A particle in a convex heptagon

The vertices are A(5, 0), B(6, 1), C(6, 3), D(4, 6), E(1, 6), F(0, 2) and G(0, 1). Bound the lowest eigenvalue λ of the continuum −∇² with hard walls.

Bounds are rounded outwards (lower ones down, upper ones up), and mean energies are rounded up. Gaps and errors come from the printed bounds.

Each side has a linear function d that vanishes on it, and a point's distance from it is d/|∇d|.

side | function | length | value at (3, 3) | length/distance
AB | d₁ = y + 5 − x | √2 | 5 | 2/5
BC | d₂ = 6 − x | 2 | 3 | 2/3
CD | d₃ = 24 − 3x − 2y | √13 | 9 | 13/9
DE | d₄ = 6 − y | 3 | 3 | 1
EF | d₅ = 4x + 2 − y | √17 | 11 | 17/11
FG | d₆ = x | 1 | 3 | 1/3
GA | d₇ = x + 5y − 5 | √26 | 13 | 2

The area is S = 28, the perimeter P = 20.242, and the last column adds up to Q = 7.3899. As 21d₃ + 13d₅ + 11d₇ = 475, the inradius is R ≤ 475/(21√13 + 13√17 + 11√26) ≤ 2.562. With j = 2.4048255… the first zero of J₀, the classical inequalities for convex regions give:

name | inequality | bound
Hersch | λ ≥ (π/2R)² | 0.3759
Makai | λ ≥ (πP/4S)² | 0.3223
Faber–Krahn | λ ≥ πj²/S | 0.6488
Pólya–Szegő | λ ≤ j²Q/2S | 0.7632
Pólya | λ ≤ (πP/2S)² | 1.290

Next, |∇ψ|² = (∂yψ)² + (∂xψ)². The longest chords in these directions are (29/5)×(0, 1) (between D and (4, 1/5)) and 6×(1, 0) (between G and B). On a chord t×v, the squared derivative along v costs at least π²/t², so λ ≥ π²(25/841 + 1/36) ≥ 0.5675.

Barta's bound is the infimum of −∇²φ/φ for a positive φ. With φ = d₁^0.2 d₂^0.6 d₃^0.4 d₄^0.8 d₅^0.8 d₆^0.2 d₇^0.9 that ratio is

0.32/d₁² + 0.24/d₂² + 3.12/d₃² + 0.16/d₄² + 2.72/d₅² + 0.16/d₆² + 2.34/d₇² − 0.24/(d₁d₂) − 0.16/(d₁d₃) + 0.32/(d₁d₄) + 1.6/(d₁d₅) + 0.08/(d₁d₆) − 1.44/(d₁d₇) − 1.44/(d₂d₃) + 3.84/(d₂d₅) + 0.24/(d₂d₆) + 1.08/(d₂d₇) − 1.28/(d₃d₄) + 6.4/(d₃d₅) + 0.48/(d₃d₆) + 9.36/(d₃d₇) − 1.28/(d₄d₅) + 7.2/(d₄d₇) − 1.28/(d₅d₆) + 1.44/(d₅d₇) − 0.36/(d₆d₇).

Exact Bernstein coefficients on 15 triangles show it to be at least 0.499. At (3, 3.3), where d = (5.3, 3, 8.4, 2.7, 10.7, 3, 14.5), it is 0.5004. This bound is below Faber–Krahn's.

Crouzeix–Raviart elements prove λ₂ ≥ 1.58, so Temple's bound is mean − variance/(1.58 − mean). The trial states are d₁d₂d₃d₄d₅d₆d₇ times a polynomial. The mean energy and variance below belong to the polynomial that is best for Temple, and Rayleigh's upper bound has its own.

degree | terms | mean | variance | Temple | Rayleigh | gap/Rayleigh | time
0 | 1 | 0.7507 | 0.2517 | 0.4471 | 0.7507 | 40% | 7 ms
1 | 3 | 0.742175 | 0.235241 | 0.4613 | 0.7415 | 38% | 9 ms
2 | 6 | 0.7251 | 0.2111 | 0.4781 | 0.7107 | 33% | 10 ms
4 | 15 | 0.7352 | 0.155 | 0.5517 | 0.7022 | 21% | 20 ms
6 | 28 | 0.75074 | 0.1296 | 0.5944 | 0.6999 | 15% | 30 ms
8 | 45 | 0.7596 | 0.1155 | 0.6188 | 0.69905 | 11% | 50 ms

Lehmann–Goerisch with 891 quintic finite-element functions gives 0.6983509 ≤ λ ≤ 0.6983515. Measured from the latter, Temple's error at degree 8 is about 110 times Rayleigh's. At F, with 166.0°, ψ grows as r^1.08, but these polynomials as r².